Building Bazley's bound for ¹A₁, ³A₁ and ³E in HeH₅⁵⁺ (regular octahedron, R = 2 bohr)

Two electrons move in the continuum around fixed nuclei: He and H(1) are the poles of a regular octahedron with every edge R, and H(2), H(3), H(4) and H(5) go round its equator, where R = 2. In atomic units Ĥ = h₁ + h₂ + 1/r₁₂, with h = −∇²/2 − 2/r_He − 1/r_H(1) − 1/r_H(2) − 1/r_H(3) − 1/r_H(4) − 1/r_H(5). Energies omit the nuclear repulsion, 8·1/2 + 4·2/2 + 2·1/2.828 + 2/2.828 ≈ 9.414. The point group is C4v, with He at (0, 0, 1.21), H(1) at (0, 0, −1.62) and H(2) at (1.41, 0, −0.20) and the others placed by symmetry. In each of the sectors ¹A₁ (totally symmetric), ³A₁ and ³E (transforming like x), the levels are E₀ ≤ E₁ ≤ …, with each multiplet counted once. Which configurations carry the lower bound on E₀?

Bounds are rounded outwards (lower ones down, upper ones up). Gaps and percentages come from the printed numbers.

The states of h below −1.52 are counted by the eigenvalues above 1 of its Birman–Schwinger kernel. Expanding that in 1710 Sturmians, with a bound on the rest, shows that eigenvalue number 17 is at most 0.979, so there are only 16: 6×a₁ + 4×e + b₁ + b₂. Gaussian orbitals |i⟩ approximate those, and 4×a₁ + b₁ + 2×e + b₂ more, marked °, allow for correlation. Bounds on their residuals prove h ≥ Σ eᵢ|i⟩⟨i| − 1.52(1 − P), where P projects on all 26. These are the main ones used below, with their radius about the centre of charge, their mean inverse distance from each kind of centre (which shows where they sit) and their e:

orbital | √⟨r²⟩ | ⟨1/r_He⟩ | ⟨1/r_H(1)⟩ | ⟨1/r_H(2)⟩ | e
1a₁ | 1.31 | 1.75 | 0.41 | 0.56 | −4.476
2a₁ | 1.50 | 0.87 | 0.75 | 0.64 | −3.599
1e | 1.66 | 0.56 | 0.49 | 0.69 | −3.146
3a₁ | 1.91 | 0.57 | 1.08 | 0.54 | −2.650
1b₁ | 2.0 | 0.47 | 0.45 | 0.70 | −2.459
4a₁ | 2.3 | 0.58 | 0.40 | 0.47 | −2.276
2e | 2.2 | 0.60 | 0.46 | 0.48 | −2.173
5a₁ | 2.9 | 0.56 | 0.40 | 0.38 | −1.845
3e | 3.1 | 0.37 | 0.35 | 0.40 | −1.704
8a₁° | 2.5 | 0.61 | 0.43 | 0.55 | −1.313
9a₁° | 2.7 | 0.96 | 0.44 | 0.45 | −0.896

Without repulsion a configuration has its bare energy, the sum of its e. A state with an electron outside P is only known to lie above −4.476 − 1.52 = −5.996, a ceiling on every bound from these orbitals. Bazley's projection restores part of the repulsion: by Cauchy–Schwarz, 1/r₁₂ is at least the operator that is (Q r₁₂ Q)⁻¹ on a set Q of configurations and 0 elsewhere, so that replacement lowers every level. A bound is set either by an eigenvalue of the matrix inside Q or by something left outside. Q starts from the lowest configuration. Each later step adds the lowest one outside if that holds the bound down, and otherwise the one that gains most at that step. The first few give a certificate: with their bare energies D on a diagonal and a rounded matrix M ≥ Q r₁₂ Q, completing squares in D + M⁻¹ − x leaves as many negative ones as there are eigenvalues below x. That is done with the exact M⁻¹ and shown rounded, without terms under 0.0005, and rounding M and x can leave it a little below the table's row for the same configurations. The conclusions use each table's last row, and not these short certificates.

¹A₁ has 10·11/2 (a₁⊗a₁) + 6·7/2 (e⊗e) + 2·3/2 (b₁⊗b₁) + 2·3/2 (b₂⊗b₂) = 82 configurations. From above, 128 correlated Gaussians give −8.0394, which leaves 0.9126 to recover from bare (1a₁)².

added to Q | its bare energy | bound set by | E₀ ≥ | recovered
(1a₁)² | −4.476 − 4.476 = −8.952 | Q's matrix | −8.160 | 86.8%
1a₁ 4a₁ | −4.476 − 2.276 = −6.752 | Q's matrix | −8.145 | 88.4%
(2a₁)² | −3.599 − 3.599 = −7.198 | Q's matrix | −8.136 | 89.4%
(1e)² | −3.146 − 3.146 = −6.292 | Q's matrix | −8.129 | 90.2%
1a₁ 5a₁ | −4.476 − 1.845 = −6.321 | Q's matrix | −8.124 | 90.7%
1a₁ 9a₁° | −4.476 − 0.896 = −5.372 | Q's matrix | −8.118 | 91.4%
1a₁ 8a₁° | −4.476 − 1.313 = −5.789 | Q's matrix | −8.112 | 92.0%
all 82 |  | Q's matrix | −8.079 | 95.7%

For the first three, with x = −8.137:

rows of M | rows of M⁻¹, to four decimals | diagonal of D + M⁻¹ − x
1.263  −0.268  −0.211 | 0.8262  0.0943  0.0864 | 0.0112
−0.268  2.266  0.090 | 0.0943  0.4529  −0.0109 | 1.8379
−0.211  0.090  1.920 | 0.0864  −0.0109  0.5308 | 1.4698

The quadratic form is about 1.838(v₂ + 0.051v₁ − 0.006v₃)² + 1.470(v₃ + 0.059v₁)² + 0.0012v₁². Outside Q nothing is below 1a₁ 2a₁ at −8.075, so E₀ ≥ −8.137, against the table's −8.136.

³A₁ has 10·9/2 (a₁⊗a₁) + 6·5/2 (e⊗e) + 2·1/2 (b₁⊗b₁) + 2·1/2 (b₂⊗b₂) = 62 configurations. From above, 64 correlated Gaussians give −7.5669, which leaves 0.5081 to recover from bare 1a₁ 2a₁.

added to Q | its bare energy | bound set by | E₀ ≥ | recovered
1a₁ 2a₁ | −4.476 − 3.599 = −8.075 | Q's matrix | −7.610 | 91.5%
2a₁ 4a₁ | −3.599 − 2.276 = −5.875 | Q's matrix | −7.604 | 92.7%
1a₁ 3a₁ | −4.476 − 2.650 = −7.126 | Q's matrix | −7.599 | 93.7%
2a₁ 3a₁ | −3.599 − 2.650 = −6.249 | Q's matrix | −7.596 | 94.3%
1a₁ 5a₁ | −4.476 − 1.845 = −6.321 | Q's matrix | −7.593 | 94.9%
1a₁ 4a₁ | −4.476 − 2.276 = −6.752 | Q's matrix | −7.591 | 95.3%
1e 2e | −3.146 − 2.173 = −5.319 | Q's matrix | −7.588 | 95.8%
all 62 |  | Q's matrix | −7.575 | 98.4%

For the first three, with x = −7.602:

rows of M | rows of M⁻¹, to four decimals | diagonal of D + M⁻¹ − x
2.16  −0.31  −0.31 | 0.4791  0.0541  0.0586 | 0.0061
−0.31  2.67  0.07 | 0.0541  0.3809  −0.0040 | 2.1079
−0.31  0.07  2.47 | 0.0586  −0.0040  0.4123 | 0.8883

The quadratic form is about 2.108(v₂ + 0.026v₁ − 0.002v₃)² + 0.888(v₃ + 0.066v₁)² + 0.0009v₁². Outside Q nothing is below 1a₁ 4a₁ at −6.752, so E₀ ≥ −7.602, against the table's −7.599.

³E has 10·6 (a₁⊗e) + 6·2 (e⊗b₁) + 6·2 (e⊗b₂) = 84 configurations. From above, 128 correlated Gaussians give −7.1056, which leaves 0.5164 to recover from bare 1a₁ 1e.

added to Q | its bare energy | bound set by | E₀ ≥ | recovered
1a₁ 1e | −4.476 − 3.146 = −7.622 | Q's matrix | −7.151 | 91.2%
1e 4a₁ | −3.146 − 2.276 = −5.422 | Q's matrix | −7.144 | 92.6%
1a₁ 3e | −4.476 − 1.704 = −6.180 | Q's matrix | −7.139 | 93.5%
2a₁ 2e | −3.599 − 2.173 = −5.772 | Q's matrix | −7.136 | 94.1%
1a₁ 2e | −4.476 − 2.173 = −6.649 | Q's matrix | −7.133 | 94.7%
1e 8a₁° | −3.146 − 1.313 = −4.459 | Q's matrix | −7.131 | 95.1%
1e 1b₁ | −3.146 − 2.459 = −5.605 | Q's matrix | −7.129 | 95.5%
all 84 |  | Q's matrix | −7.119 | 97.4%

For the first three, with x = −7.141:

rows of M | rows of M⁻¹, to four decimals | diagonal of D + M⁻¹ − x
2.13  −0.32  −0.34 | 0.4853  0.0532  0.0492 | 0.0043
−0.32  2.79  0.14 | 0.0532  0.3650  −0.0103 | 2.0840
−0.34  0.14  3.20 | 0.0492  −0.0103  0.3182 | 1.2792

The quadratic form is about 2.084(v₂ + 0.026v₁ − 0.005v₃)² + 1.279(v₃ + 0.039v₁)² + 0.0011v₁². Outside Q nothing is below 2a₁ 1e at −6.745, so E₀ ≥ −7.141, against the table's −7.139.

Taking out of the full Q every configuration with an orbital of one symmetry lowers the bounds by:

orbitals | ¹A₁ | ³A₁ | ³E
a₁ | 0.873 (to bare (1a₁)²) | 0.500 (to bare 1a₁ 2a₁) | 0.503 (to bare 1a₁ 1e)
e | 0.019 | 0.004 | 0.503 (to bare 1a₁ 1e)
b₁ | 0.001 | under 0.001 | 0.003
b₂ | 0.001 | under 0.001 | 0.002

The full bounds took 36 s. In the vector that attains each (uncertified), the slack comes from the projected repulsion and from replacing h by e. Those two parts reach from the unrounded bound up to that vector's own true energy, and so need not add up to the gap to the Gaussians' upper bound. That gap is also given relative to the ionization energy (the ion's ground energy, from a separate trial function, less this level's upper bound: −4.475 + 8.039 = 3.564 for ¹A₁, −4.475 + 7.566 = 3.091 for ³A₁, −4.475 + 7.105 = 2.630 for ³E).

sector | leading weights | true − projected repulsion | ⟨h₁ + h₂⟩ − bare | gap
¹A₁ | (1a₁)² 0.900, 1a₁ 2a₁ 0.085, (2a₁)² 0.0057 | 0.8099 − 0.7637 = 0.0462 | 0.0033 | 0.0396 (1.1%)
³A₁ | 1a₁ 2a₁ 0.989, 1a₁ 3a₁ 0.0056, 1a₁ 4a₁ 0.0014 | 0.4910 − 0.4856 = 0.0054 | 0.0024 | 0.0081 (0.26%)
³E | 1a₁ 1e 0.991, 1a₁ 2e 0.0037, 1a₁ 3e 0.0017 | 0.5030 − 0.4905 = 0.0125 | 0.0026 | 0.0134 (0.51%)